Where are the electrons of Ta³³⁺?

Ta³³⁺ (zirconium-like tantalum) has 40 electrons and a fixed nucleus, with H = Σᵢ(−½∇ᵢ² − 73/rᵢ) + W (continuum, nonrelativistic, atomic units), where W sums 1/rᵢⱼ over 780 pairs. Let n count the electrons within R of the nucleus. Bound ⟨n⟩ in an exact ground state, of energy E, for R = 0.028, 0.098, 0.3 and 0.65 bohr.

Bounds are rounded outwards (lower ones down, upper ones up). The gap and percentages come from the printed numbers.

The Hartree–Fock determinant [Kr] 4d⁴ ⁵D gives E ≤ −14206. So for any number t, a lower bound L on H + tn gives, in the ground state, t⟨n⟩ ≥ L − E ≥ L + 14206. Smearing the 40 electrons to Gaussians of width s lowers their repulsion, and their difference from a screening charge (charges q shaped like exp(−r²/a²)) has a positive Coulomb energy. Dropping that square gives Onsager's inequality W ≥ Σᵢu(rᵢ) − D, with u(r) = maxₛ[Σq erf(r/√(a² + s²))/r − 1/(√(2π)s)] and D = ΣΣqq′/√(π(a² + a′²)). That leaves independent electrons, whose lowest levels we add up. At t = 0, (q, a) = (1.6, 0.02), (5.9, 0.056), (16.7, 0.15), (15.7, 0.37) gives D ≤ 3476.14 (the unrounded sum of self-energies near 51.1, 248, 742, 266 and cross terms near 179, 199, 76.5, 694, 279, 741). At a few radii, with one term for each Gaussian and the smeared electron's self-energy last, adding the terms as rounded:

r | best s | u(r) | screened charge 73 − ru
0.01 | 0.014 | 70 + 114 + 125 + 48 − 28 = 329 | 69.7
0.02 | 0.016 | 58 + 110 + 124 + 48 − 25 = 315 | 66.7
0.05 | 0.025 | 31.1 + 88.6 + 119.6 + 47.5 − 16.0 = 270.8 | 59.5
0.1 | 0.040 | 16.0 + 56.6 + 106.5 + 46.5 − 10.0 = 215.6 | 51.4
0.2 | 0.068 | 8.0 + 29.5 + 76.3 + 43.0 − 5.9 = 150.9 | 42.8
0.5 | 0.18 | 3.20 + 11.80 + 33.31 + 28.71 − 2.22 = 74.80 | 35.6
1 | 0.41 | 1.60 + 5.90 + 16.68 + 15.54 − 0.97 = 38.75 | 34.3

Lower bounds on the filled levels of −½∇² − 73/r + u are 1s² −2351.01, 2s² −431.29, 2p⁶ −416.75, 3s² −136.65, 3p⁶ −129.82, 3d¹⁰ −116.89, 4s² −60.53, 4p⁶ −57.52, 4d⁴ −52.05, so E ≥ −10960.60 − 3476.14 ≥ −14437. That gap, 231 or 1.6% of the upper bound's size, gets divided by t, so t can't be small, while a large t distorts the atom.

The term tn is a barrier of radius R for t > 0, which bounds the count from below, and a well for t < 0, which bounds it from above. The screening is refitted each time. The table has the best t tried from a round series, and, if that gives information, a smaller and a larger one.

R | t | L | count
0.028 | 500 | −13466 | ≥ 1.4
0.028 | 1000 | −12587 | ≥ 1.6
0.028 | 2000 | −11145 | ≥ 1.5
0.028 | −500 | −15508 | ≤ 2.7
0.028 | −1000 | −16698 | ≤ 2.5
0.028 | −2000 | −19582 | ≤ 2.7
0.098 | 100 | −13469 | ≥ 7.3
0.098 | 200 | −12584 | ≥ 8.1
0.098 | 500 | −10645 | ≥ 7.1
0.098 | −100 | −15499 | ≤ 13.0
0.098 | −200 | −16675 | ≤ 12.4
0.098 | −500 | −21054 | ≤ 13.7
0.3 | 30 | −13612 | ≥ 19.8
0.3 | 70 | −12578 | ≥ 23.2
0.3 | 150 | −11102 | ≥ 20.6
0.3 | −20 | −15006 | ≤ 40.0 (no information)
0.3 | −50 | −15910 | ≤ 34.1
0.3 | −100 | −17703 | ≤ 35.0
0.65 | 20 | −13671 | ≥ 26.7
0.65 | 50 | −12686 | ≥ 30.4
0.65 | 100 | −11258 | ≥ 29.4
0.65 | −700 | −42389 | ≤ 40.3 (no information)

For the barrier of height 70 and radius 0.3, (q, a) = (1.7, 0.02), (6, 0.059), (12.2, 0.15), (19.9, 0.4) gives D ≤ 3013.52 and, per electron, the lower bounds 1s² −2305.40, 2s² −381.22, 2p⁶ −367.80, 3s² −93.47, 3p⁶ −85.55, 3d¹⁰ −69.86, 4s² −52.90, 4p⁶ −50.00, 4d⁴ −44.87, so H + tn ≥ −9564.16 − 3013.52 ≥ −12578. Hence ⟨n⟩ ≥ (−12578 + 14206)/70 ≥ 23.2. Keeping the screening of t = 0 would give only 22.7.

For the well of depth 50 and radius 0.3, (q, a) = (1.7, 0.02), (5.6, 0.056), (23.8, 0.17), (8.9, 0.31) gives D ≤ 3909.39 and, per electron, the lower bounds 1s² −2386.00, 2s² −466.77, 2p⁶ −452.26, 3s² −170.21, 3p⁶ −163.90, 3d¹⁰ −151.83, 4s² −63.52, 4f¹⁰ −61.17, so H + tn ≥ −11999.96 − 3909.39 ≥ −15910. Hence ⟨n⟩ ≤ (−15910 + 14206)/(−50) ≤ 34.1. Keeping the screening of t = 0 would give only 34.7.

Taking the best rows, and that the count lies between 0 and 40:

R | subshells with ⟨r⟩ < R | determinant's count | certified count | enclosed charge 73 − ⟨n⟩
0.028 | 1s | 2.0 | 1.6 to 2.5 | 70.5 to 71.4
0.098 | 1s 2s 2p | 10.0 | 8.1 to 12.4 | 60.6 to 64.9
0.3 | 1s 2s 2p 3s 3p 3d | 27.8 | 23.2 to 34.1 | 38.9 to 49.8
0.65 | 1s 2s 2p 3s 3p 3d 4s 4p 4d | 39.0 | 30.4 to 40.0 | 33.0 to 42.6

The intervals span 45%, 43%, 39% and 25% of the determinant's counts. On average at most 9.6 electrons lie beyond 0.65 bohr.